Moment hierarchy for the spin-1/2 Heisenberg model on a bond-depleted kagome lattice, J = (1, 0.4, −0.4)

Spins 1/2 sit on an infinite kagome lattice with 1/6 of its bonds removed. Its 2D cell has six sites (A1, A2, B1, B2, C1, C2), and B2(1,0) is B2 shifted by (1,0) cells. Each cell's ten bonds form three symmetry classes:
class 1, J₁ = 1: A1–B1, A1–B2, A2–B1, A2–B2(1,0) (making chains)
class 2, J₂ = 0.4: A1–C1, A1–C2, A2–C1(1,1), A2–C2(0,1) (making chains)
class 3, J₃ = −0.4: B1–B2, B1–B2(1,0) (making chains)
H = Σ J Sᵢ·Sⱼ counts each bond once, with ħ = 1. Bound the ground-state energy per site, e.

Bounds and proved ranges are rounded outwards (lower ends down, upper ends up), and a tiny safety margin can shift even round values. Gaps and percentages come from the printed numbers.

Let c₁, c₂, c₃ be the means of ⟨S·S⟩ over each class. Then e = (2/3)c₁ + (4/15)c₂ − (2/15)c₃. Squares give a first bound. Their four-spin terms cancel by S×S = iS, and an unbonded pair is given its extreme S·S.
Let S be A1's spin, and L₁ the sum over B1, B2 and L₂ the sum over C1, C2. For U = −2.3 S − 0.5 L₁ − 0.2 L₂ + iS×(L₁ + 0.4 L₂) and V = 1.1 + S·(L₁ + 0.4 L₂),
  0 ≤ U†·U + V² = 5.1775 + 7.1 S·L₁ + 3.32 S·L₂ + L₁² + 0.8 L₁·L₂ + 0.16 L₂².
On average S·L₁ = 2c₁, S·L₂ = 2c₂, L₁² = 1.5 + 2c₃, L₁·L₂ ≤ 1 and L₂² ≤ 2, so 14.2 c₁ + 6.64 c₂ + 2c₃ ≥ −7.7975.
Let S be B1's spin, and L₁ the sum over A1, A2 and L₃ the sum over B2, B2(1,0). For U = 1.9 S + 0.3 L₁ − 0.5 L₃ + iS×(−0.5 L₁ + L₃) and V = −0.9 + S·(−0.5 L₁ + L₃),
  0 ≤ U†·U + V² = 3.5175 + 3.39 S·L₁ − 9.5 S·L₃ + 0.2775 L₁² − 1.05 L₁·L₃ + L₃².
On average S·L₁ = 2c₁, S·L₃ = 2c₃, L₁² ≤ 2, L₁·L₃ ≥ −1.5 + 2c₁ and L₃² ≤ 2, so 4.68 c₁ − 19c₃ ≥ −7.6475.
Multiplying by 0.04314 and 0.01156 and adding gives e ≥ −0.42479 + R, with the remainder R = −0.00003 c₁ − 0.01979 c₂ + 0.00003 c₃ (rounded away from zero). Since c₁ ≤ 1/4, c₂ ≤ 1/4 and c₃ ≥ −3/4, R ≥ −0.00498. So e ≥ −0.4298.

Any state bounds e from above. These repeat a unit along the given cell vectors, perhaps with commuting or disjoint gates on top, so that interval arithmetic can evaluate them on the infinite lattice.
optimized unit | repeated by | e ≤
six unentangled spins | (1,0) (0,1) | −0.2666
six spins with 10 commuting gates exp(−iθSᶻSᶻ), one a bond, in local axes | (1,0) (0,1) | −0.3604
one 12-site cluster | (2,0) (0,1) | −0.3538
one 12-site cluster joined by three 4-site gates | (1,1) (1,−1) | −0.3717

The matrix ⟨P†Q⟩ over any list of operators is positive semidefinite in every state. A ground state averaged over symmetries keeps its energy, so entries can be equated under translations and 4 point operations, and many vanish or coincide by spin symmetries and time reversal. Optimizing over the remaining entries, or moments, is a semidefinite program, whose dual certificate is verified in interval arithmetic. Lists are centred on A1, B1 and C1, with 1 included, and reach is the sum of an operator's sites' distances from the centre, in bonds. For example, with A1, B1, C1 as sites 0 to 2, the matrix's real part, summed over components, includes
P \ Q | S₀ | S₁ | S₂ | iS₀×S₁ | iS₀×S₂
S₀ | 3/4 | c₁ | c₂ | −c₁ | −c₂
S₁ | c₁ | 3/4 | ⟨S₁·S₂⟩ | c₁ | 0
S₂ | c₂ | ⟨S₁·S₂⟩ | 3/4 | 0 | c₂
iS₀×S₁ | −c₁ | c₁ | 0 | 3/8 − (1/2)c₁ | (1/2)⟨S₁·S₂⟩
iS₀×S₂ | −c₂ | 0 | c₂ | (1/2)⟨S₁·S₂⟩ | 3/8 − (1/2)c₂

rung | operators added (how many at each centre) | moments | e ≥ | relative gap to −0.3717 | uncertified c₁, c₂, c₃ | seconds
1 | Sᵢ to reach 1 (5+5+3) | 10 | −0.8001 | 115% | −0.75, −0.75, 0.75 | <0.1
2 | Sᵢ to reach 4 (39+43+35) | 139 | −0.8001 | 115% | −0.75, −0.75, 0.75 | <0.1
3 | Sᵢ·Sⱼ on bonds to reach 4 (13+16+10) | 191 | −0.4557 | 23% | −0.47, −0.41, 0.25 | <0.1
4 | Sᵢ×Sⱼ on bonds to reach 6 (34+32+26) | 489 | −0.4010 | 7.9% | −0.44, −0.31, 0.22 | 0.3
5 | rank-2 SᵢSⱼ on bonds to reach 4 (13+16+10) | 489 | −0.4010 | 7.9% | −0.44, −0.31, 0.22 | 0.2
6 | products of spins two steps apart to reach 2 (33+36+21) | 956 | −0.3861 | 3.9% | −0.43, −0.28, 0.21 | 0.9
7 | three-spin products to reach 2 (24+24+4) | 1339 | −0.3811 | 2.5% | −0.42, −0.28, 0.21 | 2
8 | Sᵢ×Sⱼ on bonds to reach 8 (54+60+48); products of spins two steps apart to reach 4 (87+102+63); three-spin products to reach 5 (72+104+52) | 4397 | −0.3784 | 1.8% | −0.41, −0.28, 0.21 | 19
Rank 2 is the symmetric traceless part of the tensor product, and pairs two steps apart get all three products. Three-spin products live on connected triples, as Sᵢ(Sⱼ·Sₖ) and Sᵢ·(Sⱼ×Sₖ). The levels of a three-arm star require 2c₁ + c₂ ≥ −1.25, but rungs 1, 2 and 3 have −2.25, −2.25 and −1.35. Rung 4 has −1.19.

Starting from rung 7's −0.3811, each group of operators is either dropped or extended by one shell, and the extensions' gains were used to choose rung 8:
operators | e ≥ if dropped | next reach (how many) | moments | e ≥ if extended
Sᵢ | −0.3858 | 5 (63+65+51) | 1786 | −0.3811
Sᵢ·Sⱼ on bonds | −0.3814 | 5 (27+28+20) | 1503 | −0.3811
Sᵢ×Sⱼ on bonds | −0.3868 | 7 (50+52+44) | 1771 | −0.3809
rank-2 SᵢSⱼ on bonds | −0.3811 | 5 (27+28+20) | 1503 | −0.3811
products of spins two steps apart | −0.3829 | 3 (45+60+21) | 1527 | −0.3808
three-spin products | −0.3861 | 3 (48+56+28) | 1534 | −0.3795
Dropping Sᵢ×Sⱼ on bonds costs most, 0.0057 or 61% of that rung's gap. Of the extensions that were run, that of three-spin products gains most, 0.0016 or 17% of that rung's gap. Adding Sᵢ·Sⱼ on bonds gained 0.3444 at first, but only 0.0003 of that is lost by dropping them now.

Rung 8 raises the −0.4298 worked out above to −0.3784, with a separate certificate that isn't printed. So −0.3784 ≤ e ≤ −0.3717, which is 0.1051 to 0.1118 below the unentangled state's −0.2666. Quantum Monte Carlo on 960 sites at temperature 1/40 gives an uncertified −0.3739 ± 0.0001, 67% of the way from the lower bound to the upper. Minimizing and maximizing a mean under rung 7 and e ≤ −0.3717 bounds it too.
symmetry-averaged mean | rung 8, uncertified | best trial state | proved range
c₁ | −0.414 | −0.405 | −0.445 to −0.371
c₂ | −0.278 | −0.280 | −0.354 to −0.182
c₃ | 0.210 | 0.202 | 0.170 to 0.237
S·S on A1–B1(−1,0) (2 steps) | −0.183 | not run | −0.260 to −0.096
S·S on A1–A2 (2 steps) | 0.193 | not run | 0.123 to 0.231
S·S on A1–C1(1,0) (3 steps) | −0.174 | not run | −0.301 to 0.029
S·S on A1–A1(1,0) (3 steps) | 0.143 | not run | not run
S·S on A1–C1(−1,0) (4 steps) | −0.182 | not run | not run

At other values of J₂, rung 7 and a state with commuting gates, its repeating unit and angles chosen afresh for each row, give these bounds, beside the rung's uncertified means:
J₂ | e ≥ | e ≤ | relative gap | c₁ | c₂ | c₃ | S·S on A1–B1(−1,0)
−0.2 | −0.3450 | −0.3201 | 7.8% | −0.44 | 0.17 | 0.21 | −0.19
0 | −0.3255 | −0.2943 | 11% | −0.45 | 0.00 | 0.21 | −0.20
0.2 | −0.3483 | −0.3239 | 7.5% | −0.44 | −0.21 | 0.21 | −0.19
0.6 | −0.4213 | −0.4013 | 5.0% | −0.40 | −0.32 | 0.22 | −0.19
0.8 | −0.4661 | −0.4452 | 4.7% | −0.38 | −0.35 | 0.22 | −0.19
1.2 | −0.5641 | −0.5387 | 4.7% | −0.34 | −0.38 | 0.23 | −0.18